Several small T2′ blocks in place of one large one

Example 1: isodiazene, in 6-31G

Isodiazene (H₂N₂, SMILES [NH2+]=[N-], with its heavy atoms numbered from the left). Its nuclei are fixed at these points, in Å:
N1 0 0 −0.445
N2 0 0 0.742
H3 0 −0.876 −1.04
H4 0 0.876 −1.04
We keep 12 electrons in 20 localized RHF/6-31G orbitals, and freeze 4 core electrons. Filled in Hartree–Fock: 1 = σ(N1–N2), 2 = πx(N1–N2), 3 = σ(N1–H3), 4 = σ(N1–H4), 5 = sp(N2), 6 = py(N2). Empty: 7 = σ*(N1–N2), 8 = πx*(N1–N2), 9 = σ*(N1–H3), 10 = σ*(N1–H4). Outer (empty, and beyond the valence shells): 11–14 = s, px, py, pz on N1; 15–18 = s, px, py, pz on N2; 19 = s on H3; 20 = s on H4.

H is the Hamiltonian in these orbitals, defined by its integrals rounded to doubles, and E₀ is its lowest singlet energy, in this finite basis and not the continuum. Energies are in millihartree, measured from the Hartree–Fock energy, rounded to −109.90840 hartree. Hartree–Fock means the solution that our iterations reach, which need not be the lowest. Bounds are proved, rounding errors included, and other numbers are only computed. The bounds are rounded outwards, and the windows between them come from the printed numbers. A solve can stop short of its optimum, usually by under 0.1 millihartree, so two solves of the same program can differ slightly.

A lower bound L comes from a semidefinite program that writes H − L as a sum of squares, plus terms that vanish at this electron number and spin. The P, Q and G conditions supply the squares O†O in which O is a sum of terms a_p a_q (P), of terms a†_p a†_q (Q), or of terms a†_p a_q and a constant (G). The T2′ condition supplies (C + u)†(C + u) + (C + v)(C + v)†, whose three-body parts cancel. Here C is a sum of cubic terms a†_p a_q a_r, and u and v are sums of single annihilators. We use the doublet part of T2′, in which C has spin ½ and is a sum of terms E_pq a_r, where E_pq = a†_p↑ a_q↑ + a†_p↓ a_q↓. The dual program minimizes the energy over one- and two-electron density matrices that give the vanishing terms a zero mean and no allowed square a negative one. No real state need have these relaxed density matrices. A square's mean is a quadratic form in its coefficients, so each condition says that this form's matrix has no negative eigenvalue. To write it, we normal-order the terms with respect to Hartree–Fock, and count distinct products of spin-orbital operators as orthonormal.

An upper bound comes from a trial state, for which we try two or more choices of orbitals and starting point, suggested by a rough solve with T2′, and keep the most promising. Apart from the bound, we compute the state's second-order perturbation correction, from a random sample of its terms if there are too many to sum.

A selected-CI trial state of about 1 million determinants in localized orbitals gives E₀ ≤ −231.2, and second-order perturbation theory would lower its energy by 0.34. P, Q and G give E₀ ≥ −298.3, so the window between the bounds is 67.1 wide.

The whole T2′ matrix has rows for 20³ = 8000 index triples pqr. It gives E₀ ≥ −233.6, a window of 2.4. Diagonalizing a matrix costs the cube of its size, so it can be cheaper to impose positivity on several smaller blocks of it, which may overlap. Each C then holds the triples of one block, with u and v ranging over all orbitals. We count the cost as the sum of the cubes of the blocks' sizes, relative to 8000³. Some blocks are built from these groups of orbitals. A group's change in occupation is the sum of |occupation − Hartree–Fock occupation| over its orbitals.
group | orbitals | change in occupation in the trial state
σ(N1–N2) | 1, 7 | 0.048
πx(N1–N2) | 2, 8 | 0.149
N–H bonds | 3, 4, 9, 10 | 0.132
filled(N2) | 5, 6 | 0.073
outer(N) | 11–18 | 0.052
outer(H) | 19, 20 | 0.006

We first compare some ways to form the blocks. For each block we give its number of triples, and its lowest eigenvalue at the relaxed density matrices of P, Q and G. Eigenvalues are in thousandths. A negative eigenvalue is a violation, and any above −0.05 is shown as 0. In a pattern such as o†oe, the letters say whether p, q and r are occupied (o) or empty (e) in Hartree–Fock, with q and r in either order, and ∗ is any orbital.

(a) One block for each group, holding the triples with p in that group.
σ(N1–N2): 800, −6.4; πx(N1–N2): 800, −8.9; N–H bonds: 1600, −12.0; filled(N2): 800, −6.3; outer(N): 3200, −2.6; outer(H): 800, −0.4.
The cost is 0.076, and E₀ ≥ −282.4, a window of 51.2.

(b) One block for each group, holding the triples with any index in that group.
σ(N1–N2): 2168, −13.8; πx(N1–N2): 2168, −25.0; N–H bonds: 3904, −22.6; filled(N2): 2168, −17.1; outer(N): 6272, −6.8; outer(H): 2168, −2.3.
The cost is 0.68, and E₀ ≥ −246.7, a window of 15.5.

(c) One block for each group, holding the triples with p and at least one of q and r in that group.
σ(N1–N2): 152, −1.5; πx(N1–N2): 152, −3.0; N–H bonds: 576, −8.9; filled(N2): 152, 0; outer(N): 2048, −1.2; outer(H): 152, 0.
The cost is 0.017, and E₀ ≥ −294.8, a window of 63.6.

(d) One block for each group, holding the triples with both q and r in that group.
σ(N1–N2): 80, −0.6; πx(N1–N2): 80, −0.4; N–H bonds: 320, −6.2; filled(N2): 80, 0; outer(N): 1280, 0; outer(H): 80, 0.
The cost is 0.0042, and E₀ ≥ −296.4, a window of 65.2.

(e) One block for each group, holding the triples with one of q and r in that group and the other occupied.
σ(N1–N2): 460, −6.7; πx(N1–N2): 460, −14.3; N–H bonds: 880, −13.7; filled(N2): 400, −3.2; outer(N): 1920, −1.6; outer(H): 480, 0.
The cost is 0.016, and E₀ ≥ −281.9, a window of 50.7.

(f) One block for each number of occupied orbitals among q and r.
∗†oo: 720, −15.6; ∗†oe: 3360, −10.3; ∗†ee: 3920, −18.7.
The cost is 0.19, and E₀ ≥ −255.9, a window of 24.7.

(g) One block for occupied p and one for empty p.
o†∗∗: 2400, −26.0; e†∗∗: 5600, −20.8.
The cost is 0.37, and E₀ ≥ −246.0, a window of 14.8.

Of those with at least four blocks and a cost under 0.2, (e) is the best, so we start from it and merge blocks. Each round tries several pairs, and keeps the merger that gains most. The tables give the merged block's lowest and fifth-lowest eigenvalues, at the relaxed density matrices before the merger. A round's candidates are the mergers that keep the cost under 0.8. If there are more than ten, we find the five lowest eigenvalues for each, and try the seven with the lowest sum and three others at random. We stop once we have 96% of the whole matrix's gain, or when a round has fewer than two candidates.

Round 1, with the blocks B1 = σ(N1–N2), B2 = πx(N1–N2), B3 = N–H bonds, B4 = filled(N2), B5 = outer(N) and B6 = outer(H). We try 10 of the 15 candidates.
merger | triples | lowest eigenvalue | fifth
B1+B3 | 1260 | −4.9 | −1.8
B1+B4 | 780 | −5.3 | −0.7
B2+B3 | 1260 | −4.3 | −2.5
B2+B4 | 780 | −4.6 | −1.1
B2+B5 | 2380 | −5.2 | −2.5
B2+B6 | 940 | −0.9 | −0.3
B3+B4 | 1120 | −6.4 | −1.0
B3+B5 | 2800 | −3.6 | −1.9
B4+B5 | 2320 | −3.9 | −1.6
B4+B6 | 880 | −0.3 | 0
Gains (here and below, from the unrounded bounds), largest first: B1+B3 5.7, B2+B3 5.7, B3+B5 5.6, B3+B4 4.9, B2+B5 4.5, B1+B4 4.3, B4+B5 3.4, B2+B4 2.9, B2+B6 0.18, B4+B6 0.15.
With B1+B3 the cost is 0.018, and E₀ ≥ −276.2, a window of 45.0.

Round 2, with the blocks B1 = σ(N1–N2) + N–H bonds, B2 = πx(N1–N2), B3 = filled(N2), B4 = outer(N) and B5 = outer(H).
merger | triples | lowest eigenvalue | fifth
B1+B2 | 1600 | −4.8 | −2.7
B1+B3 | 1420 | −5.1 | −1.5
B1+B4 | 3180 | −3.8 | −2.2
B1+B5 | 1740 | −1.0 | −0.5
B2+B3 | 780 | −4.7 | −0.9
B2+B4 | 2380 | −4.9 | −2.4
B2+B5 | 940 | −0.9 | −0.2
B3+B4 | 2320 | −3.7 | −1.4
B3+B5 | 880 | −0.3 | −0.1
B4+B5 | 2400 | −0.3 | −0.2
Gains, largest first: B1+B4 9.6, B1+B2 8.8, B1+B3 7.1, B2+B4 4.2, B3+B4 3.1, B2+B3 2.3, B1+B5 1.5, B2+B5 0.16, B3+B5 0.12, B4+B5 0.08.
With B1+B4 the cost is 0.063, and E₀ ≥ −266.6, a window of 35.4.

Round 3, with the blocks B1 = σ(N1–N2) + N–H bonds + outer(N), B2 = πx(N1–N2), B3 = filled(N2) and B4 = outer(H).
merger | triples | lowest eigenvalue | fifth
B1+B2 | 3520 | −6.2 | −4.2
B1+B3 | 3340 | −4.9 | −1.8
B1+B4 | 3660 | −1.0 | −0.5
B2+B3 | 780 | −3.0 | −0.9
B2+B4 | 940 | −0.9 | −0.2
B3+B4 | 880 | −0.2 | −0.1
Gains, largest first: B1+B2 12.4, B1+B3 9.4, B1+B4 2.3, B2+B3 1.9, B2+B4 0.14, B3+B4 0.09.
With B1+B2 the cost is 0.086, and E₀ ≥ −254.2, a window of 23.0.

Round 4, with the blocks B1 = σ(N1–N2) + πx(N1–N2) + N–H bonds + outer(N), B2 = filled(N2) and B3 = outer(H).
merger | triples | lowest eigenvalue | fifth
B1+B2 | 3600 | −3.6 | −1.5
B1+B3 | 4000 | −0.9 | −0.4
B2+B3 | 880 | −0.2 | 0
Gains, largest first: B1+B2 8.4, B1+B3 1.8, B2+B3 0.07.
With B1+B2 the cost is 0.091, and E₀ ≥ −245.7, a window of 14.5.

Leaving aside the mergers that we didn't keep, the choices that nothing as cheap beats are, in order of cost, (d), (e), round 1, round 2, round 3, round 4 and the whole matrix, whose cost is 1.

Example 2: iminoborane with its B–H3 bond stretched to 1.95 Å, in 6-31G

The definitions and methods carry over from above, with every symbol now referring to this example.

Iminoborane (BH₂N, SMILES B=N), with its B–H3 bond stretched from 1.14 to 1.95 Å. Its nuclei are fixed at these points, in Å:
B 0 0 0.64
N 0 0 −0.6
H3 0 0 2.59
H4 0 0 −1.59
We keep 10 electrons in 20 localized RHF/6-31G orbitals, and freeze 4 core electrons. Filled in Hartree–Fock: 1 = σ(B–N), 2 = πx(B–N), 3 = πy(B–N), 4 = σ(B–H3), 5 = σ(N–H4). Empty: 6 = σ*(B–N), 7 = πx*(B–N), 8 = πy*(B–N), 9 = σ*(B–H3), 10 = σ*(N–H4). Outer (empty, and beyond the valence shells): 11–14 = s, px, py, pz on B; 15–18 = s, px, py, pz on N; 19 = s on H3; 20 = s on H4.

Energies are in millihartree, measured from the Hartree–Fock energy, rounded to −80.14535 hartree.

A selected-CI trial state of about 1 million determinants in natural orbitals gives E₀ ≤ −217.4, and second-order perturbation theory would lower its energy by 0.03. P, Q and G give E₀ ≥ −257.5, so the window between the bounds is 40.1 wide.

The whole T2′ matrix has rows for 20³ = 8000 index triples pqr. It gives E₀ ≥ −219.1, a window of 1.7. Some blocks are built from these groups of orbitals.
group | orbitals | change in occupation in the trial state
σ(B–N) | 1, 6 | 0.044
π(B–N) | 2, 3, 7, 8 | 0.260
σ(B–H3) | 4, 9 | 0.290
σ(N–H4) | 5, 10 | 0.049
outer(heavy atoms) | 11–18 | 0.033
outer(H) | 19, 20 | 0.004

(a) One block for each group, holding the triples with p in that group.
σ(B–N): 800, −6.4; π(B–N): 1600, −15.4; σ(B–H3): 800, −11.6; σ(N–H4): 800, −7.1; outer(heavy atoms): 3200, −0.9; outer(H): 800, −0.2.
The cost is 0.076, and E₀ ≥ −248.4, a window of 31.0.

(b) One block for each group, holding the triples with q or r in that group.
σ(B–N): 1520, −9.2; π(B–N): 2880, −23.4; σ(B–H3): 1520, −22.4; σ(N–H4): 1520, −11.1; outer(heavy atoms): 5120, −2.2; outer(H): 1520, −0.7.
The cost is 0.34, and E₀ ≥ −233.9, a window of 16.5.

(c) One block for each group, holding the triples with any index in that group.
σ(B–N): 2168, −11.2; π(B–N): 3904, −24.7; σ(B–H3): 2168, −31.5; σ(N–H4): 2168, −12.9; outer(heavy atoms): 6272, −3.6; outer(H): 2168, −1.6.
The cost is 0.68, and E₀ ≥ −227.9, a window of 10.5.

(d) One block for each group, holding the triples with at least two indices in that group.
σ(B–N): 224, −2.9; π(B–N): 832, −12.1; σ(B–H3): 224, −7.6; σ(N–H4): 224, −3.7; outer(heavy atoms): 2816, −0.2; outer(H): 224, 0.
The cost is 0.045, and E₀ ≥ −253.0, a window of 35.6.

(e) One block for each group, holding the triples with both q and r in that group.
σ(B–N): 80, −1.2; π(B–N): 320, −5.7; σ(B–H3): 80, −3.8; σ(N–H4): 80, −2.0; outer(heavy atoms): 1280, 0; outer(H): 80, 0.
The cost is 0.0042, and E₀ ≥ −256.6, a window of 39.2.

(f) One block for each group, holding the triples with one of q and r in that group and the other occupied.
σ(B–N): 380, −4.8; π(B–N): 720, −15.2; σ(B–H3): 380, −16.5; σ(N–H4): 380, −6.1; outer(heavy atoms): 1600, −0.4; outer(H): 400, 0.
The cost is 0.0092, and E₀ ≥ −248.9, a window of 31.5.

Of those with at least four blocks and a cost under 0.2, (a) is the best, so we start from it and merge blocks.

Round 1, with the blocks B1 = σ(B–N), B2 = π(B–N), B3 = σ(B–H3), B4 = σ(N–H4), B5 = outer(heavy atoms) and B6 = outer(H). We try 10 of the 15 candidates.
merger | triples | lowest eigenvalue | fifth
B1+B2 | 2400 | −4.6 | −1.6
B1+B3 | 1600 | −3.2 | −1.8
B1+B4 | 1600 | −3.1 | −2.4
B1+B5 | 4000 | −2.1 | −1.2
B1+B6 | 1600 | −0.5 | −0.2
B2+B3 | 2400 | −11.0 | −4.4
B2+B4 | 2400 | −5.2 | −1.7
B2+B5 | 4800 | −2.6 | −2.1
B3+B5 | 4000 | −2.6 | −1.5
B3+B6 | 1600 | −0.8 | −0.4
Gains (here and below, from the unrounded bounds), largest first: B2+B5 6.1, B2+B3 4.8, B2+B4 4.7, B1+B2 4.4, B1+B4 2.5, B1+B5 2.5, B3+B5 2.1, B1+B3 1.9, B3+B6 0.23, B1+B6 0.19.
With B2+B5 the cost is 0.22, and E₀ ≥ −242.3, a window of 24.9.

Round 2, with the blocks B1 = σ(B–N), B2 = π(B–N) + outer(heavy atoms), B3 = σ(B–H3), B4 = σ(N–H4) and B5 = outer(H).
merger | triples | lowest eigenvalue | fifth
B1+B2 | 5600 | −3.4 | −1.8
B1+B3 | 1600 | −2.6 | −1.2
B1+B4 | 1600 | −2.6 | −1.3
B1+B5 | 1600 | −0.3 | −0.1
B2+B3 | 5600 | −8.5 | −3.8
B2+B4 | 5600 | −4.2 | −1.8
B2+B5 | 5600 | −0.8 | −0.2
B3+B4 | 1600 | −2.6 | −1.0
B3+B5 | 1600 | −0.5 | −0.1
B4+B5 | 1600 | −0.6 | −0.4
Gains, largest first: B2+B4 7.5, B1+B2 7.1, B2+B3 6.5, B1+B4 1.7, B1+B3 0.97, B2+B5 0.94, B3+B4 0.92, B4+B5 0.28, B1+B5 0.08, B3+B5 0.08.
With B2+B4 the cost is 0.35, and E₀ ≥ −234.9, a window of 17.5.

Round 3, with the blocks B1 = σ(B–N), B2 = π(B–N) + σ(N–H4) + outer(heavy atoms), B3 = σ(B–H3) and B4 = outer(H).
merger | triples | lowest eigenvalue | fifth
B1+B2 | 6400 | −3.4 | −1.8
B1+B3 | 1600 | −2.4 | −1.0
B1+B4 | 1600 | −0.3 | −0.1
B2+B3 | 6400 | −8.3 | −3.4
B2+B4 | 6400 | −0.7 | −0.3
B3+B4 | 1600 | −0.3 | −0.1
Gains, largest first: B1+B2 9.0, B2+B3 6.9, B2+B4 1.3, B1+B3 0.67, B1+B4 0.05, B3+B4 0.05.
With B1+B2 the cost is 0.51, and E₀ ≥ −225.8, a window of 8.4.

Round 4, with the blocks B1 = σ(B–N) + π(B–N) + σ(N–H4) + outer(heavy atoms), B2 = σ(B–H3) and B3 = outer(H).
merger | triples | lowest eigenvalue | fifth
B1+B2 | 7200 | −5.4 | −2.9
B1+B3 | 7200 | −0.6 | −0.3
B2+B3 | 1600 | −0.2 | 0
Gains, largest first: B1+B2 5.9, B1+B3 1.4, B2+B3 0.01.
With B1+B2 the cost is 0.73, and E₀ ≥ −219.9, a window of 2.5.

Leaving aside the mergers that we didn't keep, the choices that nothing as cheap beats are, in order of cost, (e), (f), (a), round 1, (b), round 3, round 4 and the whole matrix, whose cost is 1.

Example 3: aminoacetonitrile, in STO-3G

The definitions and methods carry over from above, with every symbol now referring to this example.

Aminoacetonitrile (C₂H₄N₂, SMILES NCC#N, with its heavy atoms numbered from the left). Its nuclei are fixed at these points, in Å:
N1 −0.423 1.524 0
C2 0.644 0.533 0
C3 0.151 −0.832 0
N4 −0.331 −1.869 0
H5 −1.011 1.417 −0.82
H6 −1.011 1.417 0.82
H7 1.266 0.687 0.889
H8 1.266 0.687 −0.889
We keep 22 electrons in 20 localized RHF/STO-3G orbitals, and freeze 8 core electrons. Filled in Hartree–Fock: 1 = sp(N1), 2 = σ(N1–C2), 3 = σ(N1–H5), 4 = σ(N1–H6), 5 = σ(C2–C3), 6 = σ(C2–H7), 7 = σ(C2–H8), 8 = σ(C3–N4), 9 = π(C3–N4), 10 = πz(C3–N4), 11 = sp(N4). Empty: 12 = σ*(N1–C2), 13 = σ*(N1–H5), 14 = σ*(N1–H6), 15 = σ*(C2–C3), 16 = σ*(C2–H7), 17 = σ*(C2–H8), 18 = σ*(C3–N4), 19 = π*(C3–N4), 20 = πz*(C3–N4).

Energies are in millihartree, measured from the Hartree–Fock energy, rounded to −184.57466 hartree.

A selected-CI trial state of about 2 million determinants in localized orbitals gives E₀ ≤ −279.1, and second-order perturbation theory would lower its energy by 0.24. P, Q and G give E₀ ≥ −357.1, so the window between the bounds is 78.0 wide.

The whole T2′ matrix has rows for 20³ = 8000 index triples pqr. It gives E₀ ≥ −282.2, a window of 3.1. Some blocks are built from these groups of orbitals.
group | orbitals | change in occupation in the trial state
sp(N1) | 1 | 0.008
σ(N1–C2) | 2, 12 | 0.053
N–H bonds | 3, 4, 13, 14 | 0.089
σ(C2–C3) | 5, 15 | 0.046
C–H bonds | 6, 7, 16, 17 | 0.093
σ(C3–N4) | 8, 18 | 0.034
π(C3–N4) | 9, 10, 19, 20 | 0.300
sp(N4) | 11 | 0.012

In a pattern such as o†oe, the letters say whether p, q and r are occupied (o) or empty (e) in Hartree–Fock, with q and r in either order, and ∗ is any orbital.

(a) One block for each group, holding the triples with p in that group.
sp(N1): 400, −2.6; σ(N1–C2): 800, −8.9; N–H bonds: 1600, −11.4; σ(C2–C3): 800, −9.6; C–H bonds: 1600, −13.1; σ(C3–N4): 800, −5.4; π(C3–N4): 1600, −15.3; sp(N4): 400, −1.5.
The cost is 0.027, and E₀ ≥ −323.7, a window of 44.6.

(b) One block for each group, holding the triples with q or r in that group.
sp(N1): 780, −3.8; σ(N1–C2): 1520, −19.3; N–H bonds: 2880, −20.0; σ(C2–C3): 1520, −18.5; C–H bonds: 2880, −22.0; σ(C3–N4): 1520, −9.4; π(C3–N4): 2880, −22.5; sp(N4): 780, −3.7.
The cost is 0.16, and E₀ ≥ −303.3, a window of 24.2.

(c) One block for each group, holding the triples with p and at least one of q and r in that group.
sp(N1): 39, 0; σ(N1–C2): 152, −3.0; N–H bonds: 576, −8.9; σ(C2–C3): 152, −5.5; C–H bonds: 576, −9.1; σ(C3–N4): 152, −0.4; π(C3–N4): 576, −6.5; sp(N4): 39, 0.
The cost is 0.0011, and E₀ ≥ −343.2, a window of 64.1.

(d) One block for each group, holding the triples with one of q and r in that group and the other occupied.
sp(N1): 420, −2.1; σ(N1–C2): 860, −13.1; N–H bonds: 1680, −14.4; σ(C2–C3): 860, −13.0; C–H bonds: 1680, −15.7; σ(C3–N4): 860, −6.3; π(C3–N4): 1680, −17.5; sp(N4): 420, −1.6.
The cost is 0.032, and E₀ ≥ −322.0, a window of 42.9.

(e) One block for each pattern of occupied and empty orbitals.
o†oo: 1331, −8.0; o†oe: 2178, −13.1; o†ee: 891, −22.1; e†oo: 1089, −22.0; e†oe: 1782, −11.6; e†ee: 729, −4.8.
The cost is 0.040, and E₀ ≥ −310.3, a window of 31.2.

(f) One block for each number of occupied orbitals among q and r.
∗†oo: 2420, −23.1; ∗†oe: 3960, −14.7; ∗†ee: 1620, −23.5.
The cost is 0.16, and E₀ ≥ −298.1, a window of 19.0.

Of those with at least four blocks and a cost under 0.2, (b) is the best, so we start from it and merge blocks.

Round 1, with the blocks B1 = sp(N1), B2 = σ(N1–C2), B3 = N–H bonds, B4 = σ(C2–C3), B5 = C–H bonds, B6 = σ(C3–N4), B7 = π(C3–N4) and B8 = sp(N4). We try 10 of the 28 candidates.
merger | triples | lowest eigenvalue | fifth
B1+B3 | 3500 | −2.0 | −0.6
B1+B8 | 1520 | −0.1 | 0
B2+B4 | 2880 | −2.2 | −0.6
B2+B5 | 4080 | −2.6 | −1.4
B2+B6 | 2880 | −0.6 | −0.2
B2+B7 | 4080 | −2.7 | −1.1
B4+B5 | 4080 | −2.4 | −1.6
B4+B7 | 4080 | −4.1 | −2.4
B5+B7 | 5120 | −2.5 | −1.7
B7+B8 | 3500 | −3.7 | −1.1
Gains (here and below, from the unrounded bounds), largest first: B4+B7 4.9, B4+B5 4.0, B2+B5 3.7, B5+B7 3.1, B2+B4 2.4, B7+B8 2.1, B2+B7 1.9, B1+B3 1.6, B2+B6 0.32, B1+B8 0.00.
With B4+B7 the cost is 0.24, and E₀ ≥ −298.4, a window of 19.3.

Round 2, with the blocks B1 = sp(N1), B2 = σ(N1–C2), B3 = N–H bonds, B4 = σ(C2–C3) + π(C3–N4), B5 = C–H bonds, B6 = σ(C3–N4) and B7 = sp(N4). We try 10 of the 21 candidates.
merger | triples | lowest eigenvalue | fifth
B1+B5 | 3500 | −0.6 | −0.3
B2+B3 | 4080 | −1.8 | −1.3
B2+B4 | 5120 | −3.1 | −1.1
B2+B5 | 4080 | −2.3 | −1.3
B3+B4 | 6000 | −1.6 | −1.1
B3+B6 | 4080 | −0.3 | −0.1
B4+B5 | 6000 | −2.6 | −1.9
B4+B6 | 5120 | −1.5 | −0.8
B4+B7 | 4620 | −2.8 | −0.8
B5+B7 | 3500 | −0.2 | −0.1
Gains, largest first: B4+B5 5.2, B4+B6 3.7, B2+B5 3.5, B2+B4 3.4, B2+B3 2.9, B4+B7 1.7, B3+B4 1.4, B1+B5 0.42, B5+B7 0.12, B3+B6 0.08.
With B4+B5 the cost is 0.48, and E₀ ≥ −293.1, a window of 14.0.

Round 3, with the blocks B1 = sp(N1), B2 = σ(N1–C2), B3 = N–H bonds, B4 = σ(C2–C3) + C–H bonds + π(C3–N4), B5 = σ(C3–N4) and B6 = sp(N4). We try 10 of the 15 candidates.
merger | triples | lowest eigenvalue | fifth
B1+B3 | 3500 | −1.4 | −0.6
B1+B4 | 6380 | −1.1 | −0.3
B1+B6 | 1520 | 0 | 0
B2+B3 | 4080 | −1.5 | −1.0
B2+B4 | 6720 | −2.8 | −0.9
B2+B6 | 2220 | −0.3 | 0
B3+B4 | 7280 | −1.4 | −1.1
B3+B6 | 3500 | −0.5 | −0.1
B4+B5 | 6720 | −1.4 | −0.8
B4+B6 | 6380 | −2.0 | −0.6
Gains, largest first: B2+B4 4.2, B4+B5 3.4, B2+B3 2.7, B3+B4 2.3, B4+B6 1.5, B1+B3 1.4, B1+B4 0.96, B2+B6 0.07, B3+B6 0.05, B1+B6 0.00.
With B2+B4 the cost is 0.65, and E₀ ≥ −288.9, a window of 9.8.

Round 4, with the blocks B1 = sp(N1), B2 = σ(N1–C2) + σ(C2–C3) + C–H bonds + π(C3–N4), B3 = N–H bonds, B4 = σ(C3–N4) and B5 = sp(N4).
merger | triples | lowest eigenvalue | fifth
B1+B2 | 7020 | −0.8 | −0.3
B1+B3 | 3500 | −1.1 | −0.4
B1+B4 | 2220 | −0.1 | 0
B1+B5 | 1520 | 0 | 0
B2+B5 | 7020 | −1.5 | −0.5
B3+B4 | 4080 | −0.1 | 0
B3+B5 | 3500 | −0.3 | 0
B4+B5 | 2220 | −0.5 | −0.1
Gains, largest first: B2+B5 1.3, B1+B3 1.1, B1+B2 0.92, B4+B5 0.35, B3+B4 0.06, B3+B5 0.04, B1+B4 0.03, B1+B5 0.00.
With B2+B5 the cost is 0.73, and E₀ ≥ −287.7, a window of 8.6.

Round 5, with the blocks B1 = sp(N1), B2 = σ(N1–C2) + σ(C2–C3) + C–H bonds + π(C3–N4) + sp(N4), B3 = N–H bonds and B4 = σ(C3–N4).
merger | triples | lowest eigenvalue | fifth
B1+B3 | 3500 | −1.0 | −0.3
B1+B4 | 2220 | 0 | 0
Gains, largest first: B1+B3 1.1, B1+B4 0.02.
With B1+B3 the cost is 0.77, and E₀ ≥ −286.6, a window of 7.5.

Leaving aside the mergers that we didn't keep, the choices that nothing as cheap beats are, in order of cost, (c), (a), (d), (e), (f), round 2, round 3, round 4, round 5 and the whole matrix, whose cost is 1.

Example 4: 1-azabutadiene with its C2–C3 bond stretched to 1.95 Å, in the valence orbitals of 6-31G

The definitions and methods carry over from above, with every symbol now referring to this example.

1-azabutadiene (C₃H₅N, SMILES C=CC=N, with its heavy atoms numbered from the left), with its C2–C3 bond stretched from 1.46 to 1.95 Å. Its nuclei are fixed at these points, in Å:
C1 −0.027 −1.992 0
C2 −0.555 −0.774 0
C3 0.526 0.849 0
N 0.121 2.043 0
H5 −0.635 −2.881 0
H6 1.04 −2.14 0
H7 −1.63 −0.634 0
H8 1.604 0.707 0
H9 −0.895 2.145 0
We keep 22 electrons in 21 localized RHF/6-31G valence orbitals, freeze 8 core electrons and leave out everything beyond the span of the intrinsic atomic orbitals (built on a minimal ANO-RCC basis). Filled in Hartree–Fock: 1 = σ(C1–C2), 2 = π(C1–C2), 3 = σ(C1–H5), 4 = σ(C1–H6), 5 = σ(C2–C3), 6 = σ(C2–H7), 7 = σ(C3–N), 8 = π(C3–N), 9 = σ(C3–H8), 10 = sp(N), 11 = σ(N–H9). Empty: 12 = σ*(C1–C2), 13 = π*(C1–C2), 14 = σ*(C1–H5), 15 = σ*(C1–H6), 16 = σ*(C2–C3), 17 = σ*(C2–H7), 18 = σ*(C3–N), 19 = π*(C3–N), 20 = σ*(C3–H8), 21 = σ*(N–H9).

Energies are in millihartree, measured from the Hartree–Fock energy, rounded to −170.77387 hartree.

A selected-CI trial state of about 1 million determinants in localized orbitals gives E₀ ≤ −292.5, and second-order perturbation theory would lower its energy by 0.63. P, Q and G give E₀ ≥ −385.8, so the window between the bounds is 93.3 wide.

The whole T2′ matrix has rows for 21³ = 9261 index triples pqr. It gives E₀ ≥ −296.2, a window of 3.7. We count the cost as the sum of the cubes of the blocks' sizes, relative to 9261³. Some blocks are built from these groups of orbitals.
group | orbitals | change in occupation in the trial state
σ(C1–C2) | 1, 12 | 0.040
π(C1–C2) | 2, 13 | 0.170
C–H bonds | 3, 4, 6, 9, 14, 15, 17, 20 | 0.179
σ(C2–C3) | 5, 16 | 0.137
σ(C3–N) | 7, 18 | 0.042
π(C3–N) | 8, 19 | 0.166
sp(N) | 10 | 0.017
σ(N–H9) | 11, 21 | 0.049

In a pattern such as o†oe, the letters say whether p, q and r are occupied (o) or empty (e) in Hartree–Fock, with q and r in either order, and ∗ is any orbital.

(a) One block for each group, holding the triples with p in that group.
σ(C1–C2): 882, −9.9; π(C1–C2): 882, −15.0; C–H bonds: 3528, −16.2; σ(C2–C3): 882, −15.6; σ(C3–N): 882, −9.3; π(C3–N): 882, −13.8; sp(N): 441, −3.3; σ(N–H9): 882, −8.9.
The cost is 0.061, and E₀ ≥ −346.1, a window of 53.6.

(b) One block for each group, holding the triples with q or r in that group.
σ(C1–C2): 1680, −17.3; π(C1–C2): 1680, −29.8; C–H bonds: 5712, −25.8; σ(C2–C3): 1680, −30.7; σ(C3–N): 1680, −15.0; π(C3–N): 1680, −26.8; sp(N): 861, −7.6; σ(N–H9): 1680, −17.4.
The cost is 0.27, and E₀ ≥ −322.3, a window of 29.8.

(c) One block for each group, holding the triples with at least two indices in that group.
σ(C1–C2): 236, −5.4; π(C1–C2): 236, −13.7; C–H bonds: 3008, −16.5; σ(C2–C3): 236, −8.4; σ(C3–N): 236, −3.5; π(C3–N): 236, −10.1; sp(N): 61, 0; σ(N–H9): 236, −5.5.
The cost is 0.034, and E₀ ≥ −362.3, a window of 69.8.

(d) One block for each group, holding the triples with one of q and r in that group and the other occupied.
σ(C1–C2): 903, −10.1; π(C1–C2): 903, −19.6; C–H bonds: 3360, −18.8; σ(C2–C3): 903, −21.4; σ(C3–N): 903, −9.7; π(C3–N): 903, −16.7; sp(N): 441, −3.2; σ(N–H9): 903, −12.0.
The cost is 0.053, and E₀ ≥ −344.9, a window of 52.4.

(e) One block for each pattern of occupied and empty orbitals.
o†oo: 1331, −9.6; o†oe: 2420, −17.6; o†ee: 1100, −32.1; e†oo: 1210, −32.9; e†oe: 2200, −16.0; e†ee: 1000, −5.8.
The cost is 0.039, and E₀ ≥ −332.3, a window of 39.8.

(f) One block for occupied p and one for empty p.
o†∗∗: 4851, −44.1; e†∗∗: 4410, −45.2.
The cost is 0.25, and E₀ ≥ −309.8, a window of 17.3.

Of those with at least four blocks and a cost under 0.2, (e) is the best, so we start from it and merge blocks.

Round 1, with the blocks B1 = o†oo, B2 = o†oe, B3 = o†ee, B4 = e†oo, B5 = e†oe and B6 = e†ee. We try 10 of the 15 candidates.
merger | triples | lowest eigenvalue | fifth
B1+B3 | 2431 | −10.9 | −5.6
B2+B3 | 3520 | −12.0 | −7.8
B2+B4 | 3630 | −10.7 | −5.4
B2+B5 | 4620 | −8.7 | −7.1
B2+B6 | 3420 | −7.7 | −4.5
B3+B4 | 2310 | −1.2 | −0.3
B3+B5 | 3300 | −9.2 | −5.0
B4+B5 | 3410 | −14.2 | −7.7
B4+B6 | 2210 | −12.1 | −5.2
B5+B6 | 3200 | −7.6 | −5.0
Gains (here and below, from the unrounded bounds), largest first: B2+B4 11.8, B2+B5 11.3, B3+B5 9.8, B2+B3 9.3, B4+B5 9.1, B1+B3 5.5, B4+B6 4.8, B2+B6 3.9, B5+B6 2.9, B3+B4 0.98.
With B2+B4 the cost is 0.080, and E₀ ≥ −320.6, a window of 28.1.

Round 2, with the blocks B1 = o†oo, B2 = o†oe + e†oo, B3 = o†ee, B4 = e†oe and B5 = e†ee.
merger | triples | lowest eigenvalue | fifth
B1+B2 | 4961 | −6.1 | −3.7
B1+B3 | 2431 | −4.6 | −1.8
B1+B4 | 3531 | −3.2 | −1.8
B1+B5 | 2331 | −1.3 | −0.1
B2+B3 | 4730 | −8.9 | −5.8
B2+B4 | 5830 | −10.7 | −6.8
B2+B5 | 4630 | −8.0 | −3.8
B3+B4 | 3300 | −2.0 | −0.9
B3+B5 | 2100 | −5.0 | −2.3
B4+B5 | 3200 | −3.6 | −2.7
Gains, largest first: B2+B4 10.6, B2+B3 7.8, B1+B2 5.4, B3+B5 3.6, B1+B3 2.9, B2+B5 2.9, B3+B4 2.7, B1+B4 1.2, B4+B5 0.74, B1+B5 0.00.
With B2+B4 the cost is 0.26, and E₀ ≥ −310.0, a window of 17.5.

Round 3, with the blocks B1 = o†oo, B2 = o†oe + e†oo + e†oe, B3 = o†ee and B4 = e†ee.
merger | triples | lowest eigenvalue | fifth
B1+B2 | 7161 | −4.2 | −2.7
B1+B3 | 2431 | −2.4 | −1.0
B1+B4 | 2331 | 0 | 0
B2+B3 | 6930 | −3.7 | −1.7
B2+B4 | 6830 | −4.8 | −1.9
B3+B4 | 2100 | −0.3 | −0.1
Gains, largest first: B1+B2 8.1, B2+B3 6.7, B2+B4 2.7, B1+B3 0.81, B3+B4 0.34, B1+B4 0.00.
With B1+B2 the cost is 0.47, and E₀ ≥ −301.9, a window of 9.4.

Round 4, with the blocks B1 = o†oo + o†oe + e†oo + e†oe, B2 = o†ee and B3 = e†ee.
merger | triples | lowest eigenvalue | fifth
B1+B2 | 8261 | −2.5 | −1.0
B1+B3 | 8161 | −2.8 | −1.2
B2+B3 | 2100 | −0.2 | −0.1
Gains, largest first: B1+B2 3.8, B1+B3 1.7, B2+B3 0.32.
With B1+B2 the cost is 0.71, and E₀ ≥ −298.0, a window of 5.5.

Leaving aside the mergers that we didn't keep, the choices that nothing as cheap beats are, in order of cost, (c), (e), round 1, (f), round 3, round 4 and the whole matrix, whose cost is 1.